A sum of squares for a compass model on a graph of five sites and seven bonds

Each site has a spin ½ with Pauli matrices X, Y, Z, and a string is a product of these. Enclose the lowest eigenvalue E₀ of
  (a) H = X₁X₂ + 2Y₁Y₃ + 2X₁X₄ + Z₂Z₅ + 2Z₃Z₄ + 2X₃X₅ + 2Y₄Y₅
  (b) H = Z₁Z₂ + X₁X₃ + Z₁Z₄ + Y₂Y₅ + Y₃Y₄ + Z₃Z₅ + X₄X₅

Bounds are rounded outwards (lower ones down, upper ones up). Unless stated otherwise, percentages come from the rounded numbers as printed.

(a) Giving each term its own lowest eigenvalue, E₀ ≥ −12. The aim is to write the energy as a constant plus squares A†A, whose means cannot be negative. In A†A, two strings with real coefficients leave a cross term only if they commute, and a relative factor i reverses that. Take
  A₁ = 2 + 4Y₁Y₃ − 3iZ₁X₂Y₃ + iZ₃X₄Y₅ − iX₁Z₄Y₅
    A₁†A₁ = 31 + 16Y₁Y₃ + 24X₁X₂ − 8Y₁X₃X₄Y₅ − 8Z₁Y₃Z₄Y₅
  A₂ = 4 + 6X₃X₅ − 2iX₁Z₃Y₄ + 3iX₃Y₄Z₅ − 3iZ₂X₃Y₅
    A₂†A₂ = 74 + 48X₃X₅ − 24X₁Y₃Y₄X₅ + 36Y₄Y₅ + 36Z₂Z₅
  A₃ = 3 + 2X₁X₄ + 2Z₃Z₄ + Y₄Y₅ + iZ₁Y₃X₄ − iY₁X₃Z₄ + iY₃Z₄X₅
    A₃†A₃ = 21 + 12X₁X₄ + 12Z₃Z₄ + 6Y₄Y₅ + 8Y₁Y₃ + 4X₁Y₃Y₄X₅ + 4X₃X₅ + 2Z₁Y₃Z₄Y₅ + 2Y₁X₃X₄Y₅
Let W = 3A₁†A₁ + 2A₂†A₂ + 12A₃†A₃, and compare it with the energy term by term:
operator | coefficient in W | in 72H
X₁X₂ | 3·24 = 72 | 72
Y₁Y₃ | 3·16 + 12·8 = 144 | 144
X₁X₄ | 12·12 = 144 | 144
Z₂Z₅ | 2·36 = 72 | 72
Z₃Z₄ | 12·12 = 144 | 144
X₃X₅ | 2·48 + 12·4 = 144 | 144
Y₄Y₅ | 2·36 + 12·6 = 144 | 144
Y₁X₃X₄Y₅ | 3·(−8) + 12·2 = 0 | 0
Z₁Y₃Z₄Y₅ | 3·(−8) + 12·2 = 0 | 0
X₁Y₃Y₄X₅ | 2·(−24) + 12·4 = 0 | 0
1 | 3·31 + 2·74 + 12·21 = 493 | 0
So 72H = W − 493. As ⟨W⟩ ≥ 0, E₀ ≥ −493/72 ≥ −6.8473.

For an upper bound, start from the uniform mixture with X₁X₂ = X₁X₄ = X₃X₅ = −1. With c = cos θ and s = sin θ, U = exp(iθG/2) has U†PU = cP + i·sPG if P anticommutes with G. Apply U in turn for
  G = X₃Y₄Z₅, c₁ = 15/17, s₁ = −8/17
  G = Z₁X₂Y₃, c₂ = 12/13, s₂ = −5/13
  G = X₁Z₃Y₄, c₃ = 15/17, s₃ = 8/17
  G = X₁Y₂Z₅, c₄ = 40/41, s₄ = 9/41
Only products of the fixed strings have nonzero means in the starting state, so ⟨X₁X₂⟩ = −c₂c₄ = −480/533, ⟨Y₁Y₃⟩ = s₂c₄ = −200/533, ⟨X₁X₄⟩ = −c₁c₂c₃ = −2700/3757, ⟨Z₂Z₅⟩ = −c₂s₄ = −108/533, ⟨Z₃Z₄⟩ = −c₁c₂s₃ = −1440/3757, ⟨X₃X₅⟩ = −c₁c₂c₃c₄ = −108000/154037, ⟨Y₄Y₅⟩ = s₁c₄ = −320/697. This gives ⟨H⟩ = −480/533 + 2·(−200/533) + 2·(−2700/3757) − 108/533 + 2·(−1440/3757) + 2·(−108000/154037) + 2·(−320/697) ≤ −6.3780.

Hence −6.8473 ≤ E₀ ≤ −6.3780, a gap of 7.4% of the trial energy's depth below the spectrum's mean (at 0). Numerically (uncertified) E₀ ≈ −6.6289, so the upper bound has 53% of the slack. Of the unrounded lower bound's slack in the ground state, in shares rounded to add up, the squares in turn hold 31%, 31%, 38%.

(b) Term by term, E₀ ≥ −7. Take
  A₁ = Z₁Z₂ − Z₃Z₅
    A₁² = 2 − 2Z₁Z₂Z₃Z₅
  A₂ = 4 + Z₁Z₂ + X₁X₃ + Z₁Z₄ + Y₂Y₅ + Y₃Y₄ + Z₃Z₅ + X₄X₅
    A₂² = 23 + 8Z₁Z₂ + 8X₁X₃ + 8Z₁Z₄ + 8Y₂Y₅ + 8Y₃Y₄ + 8Z₃Z₅ + 8X₄X₅ + 2Z₂Z₄ + 2Z₁Z₂Y₃Y₄ + 2Z₁Z₂Z₃Z₅ + 2Z₁Z₂X₄X₅ + 2X₁Y₂X₃Y₅ + 2X₁X₃X₄X₅ + 2Z₁Y₂Z₄Y₅ + 2Z₁Z₃Z₄Z₅ + 2Y₂Y₃Y₄Y₅
  A₃ = 3Y₁Z₂X₃ − 2Y₁X₃Z₄ + 2X₁Z₃Y₄ − 2Y₃Z₄X₅ + Z₁Y₄X₅ + 3Y₂X₄Z₅ + 2Z₁X₂Y₅
    A₃² = 35 − 12Z₂Z₄ − 12Z₁Z₂Y₃Y₄ − 12X₁Y₂X₃Y₅ − 12X₁X₃X₄X₅ − 12Y₂Y₃Y₄Y₅ − 6Z₁Y₂Z₄Y₅ − 12Z₁Z₂X₄X₅
  A₄ = 3Z₁Z₄ − Y₂Y₅ − 2Z₃Z₅
    A₄² = 14 − 6Z₁Y₂Z₄Y₅ − 12Z₁Z₃Z₄Z₅
Let W = 6A₁² + 6A₂² + A₃² + A₄²:
operator | in W | in 48H
Z₁Z₂ | 6·8 = 48 | 48
X₁X₃ | 6·8 = 48 | 48
Z₁Z₄ | 6·8 = 48 | 48
Y₂Y₅ | 6·8 = 48 | 48
Y₃Y₄ | 6·8 = 48 | 48
Z₃Z₅ | 6·8 = 48 | 48
X₄X₅ | 6·8 = 48 | 48
Z₁Z₂Z₃Z₅ | 6·(−2) + 6·2 = 0 | 0
Z₂Z₄ | 6·2 − 12 = 0 | 0
Z₁Z₂Y₃Y₄ | 6·2 − 12 = 0 | 0
Z₁Z₂X₄X₅ | 6·2 − 12 = 0 | 0
X₁Y₂X₃Y₅ | 6·2 − 12 = 0 | 0
X₁X₃X₄X₅ | 6·2 − 12 = 0 | 0
Z₁Y₂Z₄Y₅ | 6·2 − 6 − 6 = 0 | 0
Z₁Z₃Z₄Z₅ | 6·2 − 12 = 0 | 0
Y₂Y₃Y₄Y₅ | 6·2 − 12 = 0 | 0
1 | 6·2 + 6·23 + 35 + 14 = 199 | 0
So 48H = W − 199. Thus E₀ ≥ −199/48 ≥ −4.1459.

For an upper bound, start from the uniform mixture with Z₁Z₂ = Z₁Z₄ = Z₃Z₅ = −1. Apply U in turn for
  G = Z₃X₄Y₅, c₁ = 15/17, s₁ = −8/17
  G = X₃Y₄Z₅, c₂ = 15/17, s₂ = 8/17
  G = Z₁X₂Y₅, c₃ = 12/13, s₃ = 5/13
  G = Y₁Z₂X₃, c₄ = 24/25, s₄ = −7/25
Then ⟨Z₁Z₂⟩ = −c₃c₄ = −288/325, ⟨X₁X₃⟩ = c₃s₄ = −84/325, ⟨Z₁Z₄⟩ = −c₁c₂c₄ = −216/289, ⟨Y₂Y₅⟩ = −s₃c₄ = −24/65, ⟨Y₃Y₄⟩ = −c₁s₂c₄ = −576/1445, ⟨Z₃Z₅⟩ = −c₁c₂c₃c₄ = −2592/3757, ⟨X₄X₅⟩ = s₁c₃ = −96/221. This gives ⟨H⟩ = −288/325 − 84/325 − 216/289 − 24/65 − 576/1445 − 2592/3757 − 96/221 ≤ −3.7841.

Hence −4.1459 ≤ E₀ ≤ −3.7841, a gap of 9.6% of the trial energy's depth below the spectrum's mean (at 0). Numerically E₀ ≈ −3.9067, so the lower bound has 66% of the slack. The squares hold 24%, under 1%, 59%, 17%.